OH⁸⁺ at a bond length of 0.4, 3pσ state: a lower bound for an excited state, by cutting at its nodes

An electron moves around two fixed nuclei on the z axis: A, of charge 8, at z = −0.2, and B, of charge 1, at z = 0.2. Its distances are a from A and b from B. In atomic units, without the constant Coulomb energy between A and B,
  H = −∇²/2 + V, with V = −8/a − 1/b.
Use the prolate spheroidal coordinates λ = 5(a + b)/2 and μ = 5(a − b)/2, and let p = λ² − μ², so that λ ≥ 1, −1 ≤ μ ≤ 1 and V = 35μ/p − 45λ/p. The eigenfunctions with angular momentum 0 about the axis can be taken to be a function of λ times a function of μ. E is the energy of the one with one node in λ and one node in μ, named here by its united-atom limit. Numerically, E ≈ −4.62726 (computed). The task is to prove E ≥ −4.633 without a basis set.

On functions of λ and μ, 0.08p(H + 4.633) acts as the sum of
  L = −(λ² − 1)∂²/∂λ² − 2λ∂/∂λ + 0.37064λ² − 3.6λ and
  M = −(1 − μ²)∂²/∂μ² + 2μ∂/∂μ + 2.8μ − 0.37064μ².
Let F be L's eigenvalue with one node, and G be M's with one node. If −4.633 is replaced by a higher energy, F + G falls, because p > 0, and it vanishes at E. So the claim is that F + G ≥ 0. Numerically F ≈ −2.27637 and G ≈ 2.28240, so the two lower bounds can afford to lose 0.00603 between them.

To bound an eigenvalue with n nodes, cut the range at any n points. Vanishing there is n conditions, so by the min–max principle the eigenvalue is at least the lowest of the pieces' own lowest eigenvalues, for functions that vanish at the cuts. Nothing is lost if the cuts are at the true nodes. By Barta's inequality, a piece's lowest eigenvalue is at least the infimum of w = Lφ/φ, or Mφ/φ, for any smooth φ that is positive inside it. Take φ to be exp(−S) times a factor that vanishes at the cuts, with separate coefficients in S on each piece. Each round works on one variable, and first tries moving its cuts, if any are free to move. If there are none, or that wins back too little of the loss, it adds a term instead. The terms to try are drawn at random from a short list. They are judged by the total over the pieces, since moving the cuts can share out a gain. Optimized values are only computed. The losses come from the printed numbers, as does the final percentage, which is rounded up.

A hydrogen-like 3p orbital with this energy has its radial node at r ≈ 0.657. At that distance from the axis in the midplane, λ = √(1 + 25r²), so first cut at λ = 3.4.
On 1 ≤ λ ≤ 3.4, with φ = (3.4 − λ) exp(−αλ),
  w = −α²(λ² − 1) + (2α − 3.6)λ + 0.37064λ² − 2α(λ² − 1)/(3.4 − λ) + 2λ/(3.4 − λ).
The best choice is α ≈ 0.116, for which inf w ≈ −2.97.
On λ ≥ 3.4, with φ = (λ − 3.4) exp(−αλ),
  w = −α²(λ² − 1) + (2α − 3.6)λ + 0.37064λ² + 2α(λ² − 1)/(λ − 3.4) − 2λ/(λ − 3.4).
The best choice is α ≈ 0.466, for which inf w ≈ −2.44.

First cut μ at the node of the united atom's spherical harmonic, μ = 0.
On −1 ≤ μ ≤ 0, with φ = −μ exp(−αμ),
  w = 2α(1 − μ²)/μ + 2 − α²(1 − μ²) + (2.8 − 2α)μ − 0.37064μ².
The best choice is α ≈ 0.000, for which inf w ≈ −1.2.
On 0 ≤ μ ≤ 1, with φ = μ exp(−αμ),
  w = 2α(1 − μ²)/μ + 2 − α²(1 − μ²) + (2.8 − 2α)μ − 0.37064μ².
The best choice is α ≈ 0.285, for which inf w ≈ 3.8.

Round 1. The bounds lose 0.69 on F and 3.5 on G, so work on G. The lowest piece is −1 ≤ μ ≤ 0. A piece's level rises as it shrinks, so adjust the cut numerically, towards equal bounds. Rounded, the new cut is at μ = −0.51, and inf w on the pieces is 2.2693 and 2.2584.

Round 2. The bounds lose 0.69 on F and 0.024 on G, so work on F. The lowest piece is 1 ≤ λ ≤ 3.4. A piece's level rises as it shrinks, so adjust the cut numerically, towards equal bounds. Rounded, the new cut is at λ = 3.26, and inf w on the pieces is −2.78 and −2.79.

Round 3. The bounds lose 0.51 on F and 0.024 on G, so work on F. An attempt to move the cut gains little. The piece whose bound is furthest below its own computed level is λ ≥ 3.26, where the best S is about 0.47λ, for which w is 15.24, −1.38, −2.79, 1.96 and 35.57 at λ = 3.4, 4.5, 6.5, 11.7 and 21.9. Try another term in S:
  term | inf w on each piece
  λ³ | −2.610, −2.787
  1/(1 + λ) | −2.430, −2.122
  ln(λ) | −2.444, −1.955
On the unbounded piece, λ² or λ³ would send w to −∞, so neither is ever used there, and the last entry in such a row is just the old bound.
Keep ln(λ), which has the highest total, so that S = αλ + β ln(λ).

Round 4. The bounds lose 0.17 on F and 0.024 on G, so work on F. The lowest piece is 1 ≤ λ ≤ 3.26. A piece's level rises as it shrinks, so adjust the cut numerically, towards equal bounds. Rounded, the new cut is at λ = 3.154, and inf w on the pieces is −2.324 and −2.323.

Round 5. The bounds lose 0.048 on F and 0.024 on G, so work on F. An attempt to move the cut gains little. The piece whose bound is furthest below its own computed level is λ ≥ 3.154, where the best S is about 0.58744λ − 0.741 ln(λ), for which w is −2.119, −2.212, −2.319, −1.804 and 3.085 at λ = 3.3, 4.4, 6.4, 11.6 and 21.8. Try another term in S:
  term | inf w on each piece
  ln(1 + λ) | −2.2860, −2.2600
  λ³ | −2.3034, −2.3227
  1/(1 + λ) | −2.2957, −2.2725
Keep ln(1 + λ), which has the highest total, so that S = αλ + β ln(λ) + γ ln(1 + λ).

Round 6. The bounds lose 0.0096 on F and 0.024 on G, so work on G. An attempt to move the cut gains little. The piece whose bound is furthest below its own computed level is −0.51 ≤ μ ≤ 1, where the best S is about 0.714μ, for which w is 2.596, 2.315, 2.264, 2.268 and 2.307 at μ = −0.4, −0.1, 0.2, 0.6 and 0.9. Try another term in S:
  term | inf w on each piece
  μ³ | 2.2728, 2.2743
  μ² | 2.2731, 2.2801
  μ⁶ | 2.2719, 2.2607
  1/(2 − μ) | 2.2728, 2.2743
  ln(1 + μ²) | 2.2708, 2.2726
Keep μ², which has the highest total, so that S = αμ + βμ².

Round 7. The bounds lose 0.0096 on F and 0.0093 on G, so work on F. The lowest piece is 1 ≤ λ ≤ 3.154. A piece's level rises as it shrinks, so adjust the cut numerically, towards equal bounds. Rounded, the new cut is at λ = 3.148, and inf w on the pieces is −2.27908 and −2.27829.

Round 8. The bounds lose 0.0027 on F and 0.0093 on G, so work on G. The lowest piece is −1 ≤ μ ≤ −0.51. A piece's level rises as it shrinks, so adjust the cut numerically, towards equal bounds. Rounded, the new cut is at μ = −0.5105, and inf w on the pieces is 2.2788 and 2.2783.

Round 9. The bounds lose 0.0027 on F and 0.0041 on G, so work on G. An attempt to move the cut gains little. The piece whose bound is furthest below its own computed level is −0.5105 ≤ μ ≤ 1, where the best S is about 0.70371μ + 0.013μ², for which w is 2.2944, 2.2901, 2.2828, 2.2786 and 2.2875 at μ = −0.4, −0.1, 0.2, 0.6 and 0.9. Try another term in S:
  term | inf w on each piece
  ln(2 + μ) | 2.2789, 2.2824
  1/(2 − μ) | 2.2789, 2.2818
  μ⁶ | 2.2789, 2.2797
Keep ln(2 + μ), which has the highest total, so that S = αμ + βμ² + γ ln(2 + μ).

Round 10. The bounds lose 0.0027 on F and 0.0035 on G, so work on G. The lowest piece is −1 ≤ μ ≤ −0.5105. A piece's level rises as it shrinks, so adjust the cut numerically, towards equal bounds. Rounded, the new cut is at μ = −0.51074, and inf w on the pieces is 2.28163 and 2.28167.

The bounds are now about −2.27908 and 2.28163, whose sum is safely positive. So it is enough to prove F ≥ −2.28 and G ≥ 2.28. On each piece, try subsets of the terms, and keep the fewest that leave room for rounding. Round their coefficients one at a time, optimizing the rest again. With these rounded coefficients, each piece's inequality is one for a polynomial on an interval, and is proved by Bernstein subdivision:
  1 ≤ λ ≤ 3.148: φ = (3.148 − λ) exp(−S) with S = 0.6254λ − 0.151 ln(λ) − 0.93 ln(1 + λ) gives w ≥ −2.28
  λ ≥ 3.148: φ = (λ − 3.148) exp(−S) with S = 0.6086λ − 0.295 ln(λ) − 0.67 ln(1 + λ) gives w ≥ −2.28
  −1 ≤ μ ≤ −0.51074: φ = (−0.51074 − μ) exp(−S) with S = 0.698μ + 0.008μ² gives w ≥ 2.28
  −0.51074 ≤ μ ≤ 1: φ = (0.51074 + μ) exp(−S) with S = 0.658μ + 0.023μ² + 0.09 ln(2 + μ) gives w ≥ 2.28
Hence F + G ≥ 0, and E ≥ −4.633, which is within 0.13% of the computed E.